Relaxation rate of a kinetically constrained spin chain

In equilibrium the sites of an infinite chain independently hold 0 or 1, with probabilities 1/4 and 3/4. Site i is redrawn at rate 1 in the surroundings 0·0, 1·1 and at rate 2 in the surroundings 0·1 (the dot is site i), and is frozen otherwise. Bound the generator's gap Δ.

All bounds are rounded outwards (lower ones down, upper ones up). The percentage width comes from the printed bounds, as does the percentage after “at least”, which is rounded down.

Minus the generator is H = Σhᵢ, where hᵢ = g(1 − average over site i), and the rate g depends on the context, which is written with a dot for that site. A site with 1 on its right is always mobile, so that string can spread to free any site, and only constants are invariant.

On 2 free sites (in parentheses) between fixed ones, the nonzero blocks of H are
0(00,01,10,11)0: [[6,−3,−3,0], [−1,7,0,−6], [−1,0,1,0], [0,−2,0,2]]/4, characteristic polynomial x(16x³ − 64x² + 65x − 8), eigenvalues 0, 0.142, 1.47, 2.38
0(00,01,10,11)1: [[9,−6,−3,0], [−2,8,0,−6], [−1,0,4,−3], [0,−2,−1,3]]/4, characteristic polynomial x(16x³ − 96x² + 173x − 96), eigenvalues 0, 1.13, 1.65, 3.22
1(00,01,11)0: [[3,−3,0], [−1,4,−3], [0,−1,1]]/4, characteristic polynomial x(16x² − 32x + 13), eigenvalues 0, (4 − √3)/4, (4 + √3)/4
1(00,01,10,11)1: [[6,−6,0,0], [−2,5,0,−3], [0,0,3,−3], [0,−1,−1,2]]/4, characteristic polynomial x(16x³ − 64x² + 73x − 24), eigenvalues 0, 0.585, 1.12, 2.30

On 3 free sites, the slowest blocks of H are
0(000,001,010,011,100,101,110,111)0: [[9,−3,−3,0,−3,0,0,0], [−1,10,0,−6,0,−3,0,0], [−1,0,7,0,0,0,−6,0], [0,−2,0,8,0,0,0,−6], [−1,0,0,0,4,−3,0,0], [0,−1,0,0,−1,5,0,−3], [0,0,−2,0,0,0,2,0], [0,0,0,−2,0,−1,0,3]]/4, characteristic polynomial x(x − 2)(64x⁶ − 640x⁵ + 2416x⁴ − 4288x³ + 3577x² − 1147x + 45), eigenvalues 0, 0.0453, 0.677, 1.53, 1.63, …
1(000,001,010,011,100,101,110,111)0: [[6,−3,−3,0,0,0,0,0], [−1,7,0,−6,0,0,0,0], [−1,0,4,0,0,0,−3,0], [0,−2,0,5,0,0,0,−3], [0,0,0,0,3,−3,0,0], [0,0,0,0,−1,4,0,−3], [0,0,−1,0,0,0,1,0], [0,0,0,−1,0,−1,0,2]]/4, characteristic polynomial x(x − 1)(128x⁶ − 896x⁵ + 2336x⁴ − 2816x³ + 1562x² − 332x + 9), eigenvalues 0, 0.0315, 0.459, 0.747, 1, …

A short certificate, checked exactly, is M = 0.7{h₁,h₂} + 0.3{h₂,h₃} + {h₁,h₃} + ΣᵢΣ_P aᵢ(P) g(P) Pᵢ ≥ 0, where h = Σg(P) P, with one projector P for each context:
context | g | a₁, a₂, a₃ | g − Σa
0·0 | 1 | −0.25, 0.85, 0.23 | 0.17
0·1 | 2 | 0.8, 0.8, 0.23 | 0.17
1·1 | 1 | 0.44, 0.35, 0.04 | 0.17
The anticommutators have total weight 1 at each distance up to 2, as in H², and farther terms commute and have products ≥ 0. So the translates of M add up to at most H² − 0.17H, and Δ ≥ 0.17.

Upper bounds. A test function Σₓe^(ikx)uₓ gives Δ ≤ f/S, its Dirichlet form over its variance, per site. Below, [w] is 1 where the string w occurs and 0 elsewhere. For u = [10] at k = π, f sums probability × rate × |change|² over one direction of each move that contributes: 0(1→0)0 3/64 × 1/4 × 1; 1(1→0)1 27/64 × 1/4 × 1. S is the Fourier sum of the covariances at all distances, and both come from unrounded values. The best few distinct bounds from each length of string, with k the best multiple of π/2 or π/3 for each u:
u | mean | covariance at distance 0, 1, … | k | S | f | Δ ≤
[0] | 1/4 | 3/16 | 0 | 3/16 | 3/16 | 1
[10] | 3/16 | 39/256, −9/256 | π | 57/256 | 15/128 | 10/19
[11] | 9/16 | 63/256, 27/256 | 0 | 117/256 | 63/128 | 14/13
[101] | 9/64 | 495/4096, −81/4096, 27/4096 | π | 711/4096 | 387/2048 | 86/79
[110] | 9/64 | 495/4096, −81/4096, −81/4096 | π | 495/4096 | 171/2048 | 38/55
[1110] | 27/256 | 0.0943, −729/65536, −729/65536, −729/65536 | π | 7641/65536 | 3645/32768 | 270/283
[11110] | 81/1024 | 0.0728, −0.00626, −0.00626, −0.00626, … | π | 0.0728 | 0.0907 | 1.25
[111110] | 243/4096 | 0.0558, −0.00352, −0.00352, −0.00352, … | π | 0.0628 | 0.0899 | 1.44
Optimizing u on 2, 3, 7, 9 sites (2, 4, 64, 256 parameters, 0.5 s) gives Δ ≤ 0.501, 0.4189, 0.410748, 0.410748 at k = π.

Lower bounds. Let εₘ be the least nonzero level of m consecutive terms with the worst fixed boundary. Terms more than 1 apart commute, so their products are ≥ 0, and ‖h‖ ≤ 2. Squaring the block and adding its translates, as Knabe did, then gives Δ ≥ (mεₘ − 2)/(m − 1), which no length below makes positive. More flexibly, a semidefinite program makes Σᵢⱼhᵢhⱼ/(m − |i − j|) − γΣhᵢ/m + Y⊗1 − 1⊗Y ≥ 0 on the block, where Y acts on the excited states of m − 1 terms, within each class of strings that they connect. Over all translates Y cancels and only distant products are missing, so H² ≥ γH and Δ ≥ γ.
m | largest matrix | εₘ ≥ | that boundary | unknowns in Y | γ | seconds
2 | 4 | 0.1423 | 0…0 | 3 | fails (≈ −0.66) | 0.01
3 | 8 | 0.0315 | 1…0 | 21 | 0.298 | 0.02
4 | 16 | 0.0353 | 1…0 | 112 | 0.41000 | 0.04
5 | 32 | 0.0355 | 1…0 | 480 | 0.410738 | 0.1
6 | 64 | 0.0355 | 1…0 | – | not run | 0.01
7 | 128 | 0.0355 | 1…0 | – | not run | 0.03
8 | 256 | 0.0355 | 1…0 | – | not run | 0.2

What mattered at m = 5. Each version of that inequality is limited by a worst block state (uncertified), whose products at distance 0, 1, … add up to about the best γ, in units of its energy. With Y = 0 it has ≈0, 1, 15, 51, 33% of its energy on successive terms, whereas Y forces equal shares.
version | % of its energy in the leading contexts | products by distance | γ
Y = 0 | 0·0: 84, 0·1: 9, 1·1: 7 | 1.089, −1.383, 0.090, 0.008, 0.0002 | none
no products beyond distance 1 | 1·1: 81, 0·1: 14, 0·0: 5 | 1.141, −0.823 | 0.317
full | 1·1: 80, 0·1: 15, 0·0: 5 | 1.153, −0.799, 0.050, 0.006, 0.0003 | 0.410738

So 0.410738 ≤ Δ ≤ 0.410748, a width of 0.0024% of the upper bound. The level ε₈ ≤ 0.0356, with ≈0, ≈0, ≈0, ≈0, 1, 14, 51, 34% of its energy on successive terms, lies at least 91% below Δ: the ends put it inside the bulk gap.